Three lower bounds compared for a quartic potential in two dimensions

(a) A particle in two dimensions has H = −∇² + V with V = r⁴ (ħ²/2m = 1). E₀ is its lowest energy. Bound E₀ by a solvable potential, by a factorization and by Temple's inequality.
(b) E₀ is its lowest energy with angular momentum ℓ = 3. The rest is as in (a).

Bounds are rounded outwards (lower ones down, upper ones up), and energy variances are rounded up. Gaps, percentages and ratios of misses come from the rounded numbers as printed.

(a) The ground state has no node, so work among radial states. Here ∇²ψ = ψ″ + ψ′/r, with weight r.

The harmonic potential V₀ = 16r²/9 has levels eₙ = (4/3)(4n + 2). Since
  V − V₀ + 64/81 = r⁴ − 16r²/9 + 64/81 = (r² − 8/9)² ≥ 0
min–max gives E₀ ≥ 8/3 − 64/81 = 152/81.

For real W(r), integrating ‖ψ′ + Wψ‖² by parts gives H = A†A + U, with A = d/dr + W and U = V + div W − W², where div W = W′ + W/r (it is enough to treat ψ that vanish near r = 0). As A†A ≥ 0, E₀ ≥ inf U, and a number lies under U if the difference can be written with no negative term. With W = br² + ar, U = (1 − b²)r⁴ − 2abr³ − a²r² + 3br + 2a, and inf U is largest near a = 1.08 and b = 0.354. For W = 3r²/10 + 11r/10,
  div W = 9r/10 + 11/5 and W² = 9r⁴/100 + 33r³/50 + 121r²/100
  U = 91r⁴/100 − 33r³/50 − 121r²/100 + 9r/10 + 11/5
  U − 421/200 = (r − 1)²(91r²/100 + 29r/25 + 3/50) + (7/50)(r − 1/2)² ≥ 0
so E₀ ≥ 421/200 = 2.105.

Let E₁ be the next level in this sector. The harmonic potential V₀ = 4r² has levels eₙ = 2(4n + 2). Since
  V − V₀ + 4 = r⁴ − 4r² + 4 = (r² − 2)² ≥ 0
min–max gives E₁ ≥ 12 − 4 = 8. If E₁ ≥ ρ, then (H − E₀)(H − ρ) ≥ 0, so a state of mean energy η < ρ and variance σ² gives Temple's bounds η − σ²/(ρ − η) ≤ E₀ ≤ η.

For ψ = (1 + 7r²/12)φ with φ = e^(−7r²/6), (H − 2)ψ = (7r⁶/12 − 235r⁴/108 + 14r²/9 + 1/3)φ. Averaging over the normalized φ², ⟨rⁿ⁺²⟩/⟨rⁿ⟩ = 3(n + 2)/14, so ⟨r²⟩ = 3/7, ⟨r⁴⟩ = 18/49, ⟨r⁶⟩ = 162/343, ⟨r⁸⟩ = 1944/2401, ⟨r¹⁰⟩ = 29160/16807 and ⟨r¹²⟩ = 524880/117649. Then
  ‖ψ‖² = ⟨49r⁴/144 + 7r²/6 + 1⟩ = 1/8 + 1/2 + 1 = 13/8
  (ψ, (H − 2)ψ) = ⟨49r⁸/144 − 889r⁶/1296 − 137r⁴/108 + 7r²/4 + 1/3⟩ = 27/98 − 127/392 − 137/294 + 3/4 + 1/3 = 223/392
  ‖(H − 2)ψ‖² = ⟨49r¹²/144 − 1645r¹⁰/648 + 76393r⁸/11664 − 3101r⁶/486 + 157r⁴/162 + 28r²/27 + 1/9⟩ = 3645/2401 − 10575/2401 + 76393/14406 − 443/147 + 157/441 + 4/9 + 1/9 = 4531/14406
so η = 2 + (223/392)/(13/8) = 1497/637 and σ² = (4531/14406)/(13/8) − (223/637)² < 0.071. Thus E₀ ≥ 1497/637 − 0.071/(8 − 1497/637) > 2.3375.

So 2.3375 ≤ E₀ ≤ 2.3501, a gap of 0.54% of the zero-point energy. Numerically (uncertified) E₀ ≈ 2.34483. On the same scale the lower bounds 1.8765, 2.1050 and 2.3375 miss it by 20%, 10% and 0.31%, and the upper by 0.22%. Here Temple's inequality comes 0.23983/0.00733 ≈ 33 times closer than the factorization.

(b) Writing ψ = r³e^(3iθ)f(r) makes f a radial function in 8 dimensions, with ∇²f = f″ + 7f′/r and weight r⁷.

The harmonic potential V₀ = 4r² has levels eₙ = 2(4n + 8). Since
  V − V₀ + 4 = r⁴ − 4r² + 4 = (r² − 2)² ≥ 0
min–max gives E₀ ≥ 16 − 4 = 12.

For real W(r), integrating ‖f′ + Wf‖² by parts gives H = A†A + U, with A = d/dr + W and U = V + div W − W², where div W = W′ + 7W/r (it is enough to treat f that vanish near r = 0). With W = kr² + br + a, U = (1 − k²)r⁴ − 2bkr³ − (2ak + b²)r² + (9k − 2ab)r + 8b − a² + 7a/r, and inf U is largest near a = 0.383, b = 0.690 and k = 0.786. For W = 4r²/5 + 33r/50 + 2/5,
  div W = 36r/5 + 132/25 + 14/(5r) and W² = 16r⁴/25 + 132r³/125 + 2689r²/2500 + 66r/125 + 4/25
  U = 9r⁴/25 − 132r³/125 − 2689r²/2500 + 834r/125 + 128/25 + 14/(5r)
  r(U − 6409/500) = 9r⁵/25 − 132r⁴/125 − 2689r³/2500 + 834r²/125 − 3849r/500 + 14/5 = (r − 1)²[(r − 7/4)²(9r/25 + 857639/990000) + (57121/990000)(r − 1475/956)²] + (3/1250)(r − 2)² ≥ 0
so E₀ ≥ 6409/500 = 12.818.

With the same comparison to V₀ = 4r², min–max gives E₁ ≥ 24 − 4 = 20.

For f = (1 + 2r²/3)φ with φ = e^(−4r²/3), (H − 13)f = (2r⁶/3 − 101r⁴/27 + 50r²/9 − 7/3)φ. Averaging over the normalized φ², ⟨rⁿ⁺²⟩/⟨rⁿ⟩ = 3(n + 8)/16, so ⟨r²⟩ = 3/2, ⟨r⁴⟩ = 45/16, ⟨r⁶⟩ = 405/64, ⟨r⁸⟩ = 8505/512, ⟨r¹⁰⟩ = 25515/512 and ⟨r¹²⟩ = 688905/4096. Then
  ‖f‖² = ⟨4r⁴/9 + 4r²/3 + 1⟩ = 5/4 + 2 + 1 = 17/4
  (f, (H − 13)f) = ⟨4r⁸/9 − 148r⁶/81 − r⁴/27 + 4r² − 7/3⟩ = 945/128 − 185/16 − 5/48 + 6 − 7/3 = −79/128
  ‖(H − 13)f‖² = ⟨4r¹²/9 − 404r¹⁰/81 + 15601r⁸/729 − 10856r⁶/243 + 3914r⁴/81 − 700r²/27 + 49/9⟩ = 76545/1024 − 31815/128 + 546035/1536 − 6785/24 + 9785/72 − 350/9 + 49/9 = 4417/3072
so η = 13 + (−79/128)/(17/4) = 6993/544 and σ² = (4417/3072)/(17/4) − (79/544)² < 0.318. Thus E₀ ≥ 6993/544 − 0.318/(20 − 6993/544) > 12.810.

So 12.818 ≤ E₀ ≤ 12.855, a gap of 0.29% of the height above the bottom of the well. Numerically (uncertified) E₀ ≈ 12.8431. On the same scale the lower bounds 12.000, 12.818 and 12.810 miss it by 6.6%, 0.20% and 0.26%, and the upper by 0.093%. Here the factorization comes 0.0331/0.0251 ≈ 1.3 times closer than Temple's inequality.